Quantum Max Cut on a 4-regular graph with 14 vertices and 28 edges

On 14 qubits, hᵢⱼ = (1 − SWAPᵢⱼ)/2 projects on a singlet. Bound the top eigenvalue λ of Σ hᵢⱼ over the 28 edges 1–2, 1–3, 1–5, 1–7, 2–3, 2–8, 2–13, 3–4, 3–9, 4–5, 4–6, 4–10, 5–6, 5–13, 6–7, 6–14, 7–8, 7–11, 8–9, 8–12, 9–10, 9–12, 10–11, 10–14, 11–12, 11–14, 12–13, 13–14.

Bounds are rounded outwards (lower ones down, upper ones up). Percentages come from the printed bounds, and the share of λ that the matching achieves is rounded down.

Any state's score bounds λ from below. A maximum cut, {1,3,6,8,10,11,13} | {2,4,5,7,9,12,14}, misses 1–3, 4–5, 9–12, 10–11, and scores 24/2 as a product state. Singlets on the matching 1–5, 2–13, 3–9, 4–10, 6–14, 7–11, 8–12 leave 1/4 on the other edges, and score 7 + 21/4 = 12.25.

From above, a star of d edges has Σh ≤ (d+1)/2, so the positive parts of 2⟨h⟩ − 1 form a fractional matching. Its dual, yᵢ + yⱼ ≥ 1 with y = 1/2 on every vertex, gives λ ≤ (28 + 7)/2 = 17.5.

Squares of Hermitian operators are nonnegative, and expand by h² = h and {hᵢⱼ, hᵢₖ} = (hᵢⱼ + hᵢₖ − hⱼₖ)/2. Images are under the 8 symmetries generated by (1 2)(4 9)(5 8)(6 12)(7 13)(11 14) and (1 6 11 8)(2 5 14 12)(3 4 10 9).
  (8 − 3(h₁,₂ + h₁,₃ + h₁,₇) − 4h₁,₅)² = 64 − 24(h₁,₂ + h₁,₃ + h₁,₇) − 30h₁,₅ − 4.5(h₂,₃ + h₂,₇ + h₃,₇) − 6(h₂,₅ + h₃,₅ + h₅,₇), weight 13, 8 images
  (8 − 3(h₁,₃ + h₂,₃) − 4(h₃,₄ + h₃,₉))² = 64 − 22.5(h₁,₃ + h₂,₃) − 28(h₃,₄ + h₃,₉) − 4.5h₁,₂ − 6(h₁,₄ + h₁,₉ + h₂,₄ + h₂,₉) − 8h₄,₉, weight 14, 4 images
  (5 − 2(h₁,₇ + h₆,₇ + h₇,₈ + h₇,₁₁))² = 25 − 10(h₁,₇ + h₆,₇ + h₇,₈ + h₇,₁₁) − 2(h₁,₆ + h₁,₈ + h₁,₁₁ + h₆,₈ + h₆,₁₁ + h₈,₁₁), weight 47, 2 images
  (3 − 2(h₁,₂ + h₁,₃ + h₂,₃))² = 9 − 6(h₁,₂ + h₁,₃ + h₂,₃), weight 16, 4 images
The weighted sum is ≥ 0, with constant 8×13×64 + 4×14×64 + 2×47×25 + 4×16×9 = 13166. Dropping non-edges, each coefficient of −h should reach 782:
  1–2, 5–6, 8–12, 11–14: 2×13×24 + 14×4.5 + 16×6 = 783
  8 edges like 1–3: 13×24 + 13×4.5 + 14×22.5 + 16×6 = 781.5, short by 0.5 each
  1–5, 2–8, 6–14, 11–12: 2×13×30 = 780, short by 2 each
  8 edges like 1–7: 13×24 + 47×10 = 782
  3–4, 3–9, 4–10, 9–10: 2×14×28 = 784
Since h ≤ 1, λ ≤ (13166 + 12)/782 < 16.8517.

Diagonalization certifies 15.5079 ≤ λ ≤ 15.5080. Measured from the lower end, the stars are 13% off and these squares 8.7%. At level k of a hierarchy, a semidefinite program finds the best sum of squares of degree-k polynomials in Paulis or swaps:
  Pauli level 1 (16 moments): λ ≤ 22.9906, 48% off
  swap level 1 (427 moments, 0.2 s): λ ≤ 15.8435, 2.2% off
  Pauli level 2 (427 moments, 0.5 s): λ ≤ 15.6723, 1.1% off

Uncertified ⟨h⟩ at swap level 1 (in brackets, the top eigenstate), for one edge of each symmetry class: 0.55 (0.57) on 1–2, 0.43 (0.36) on 1–3, 0.69 (0.70) on 1–5, 0.60 (0.59) on 1–7, 0.68 (0.71) on 3–4.

Total spin 7 scores 0. For each lower total spin S, the top eigenvalue, and its bound from swap level 1 with ⟨hS²⟩ = S(S+1)⟨h⟩ imposed:
  S = 6, irrep [13,1], dimension 14 − 1 = 13: x/2 ≈ 3.618, where x² − 10x + 20 = 0; bound 3.752
  S = 5, irrep [12,2], dimension 91 − 14 = 77: 6.773; bound 7.271
  S = 4, irrep [11,3], dimension 364 − 91 = 273: 9.645; bound 10.197
  S = 3, irrep [10,4], dimension 1001 − 364 = 637: 11.901; bound 12.460
  S = 2, irrep [9,5], dimension 2002 − 1001 = 1001: 13.570; bound 14.154
  S = 1, irrep [8,6], dimension 3003 − 2002 = 1001: 14.827; bound 15.282
  S = 0, irrep [7,7], dimension 3432 − 3003 = 429: 15.508; bound 15.844
Only S = 0 has a bound reaching λ.

By the printed squares alone, the matching achieves 12.25/16.8517 ≥ 72.6% of λ.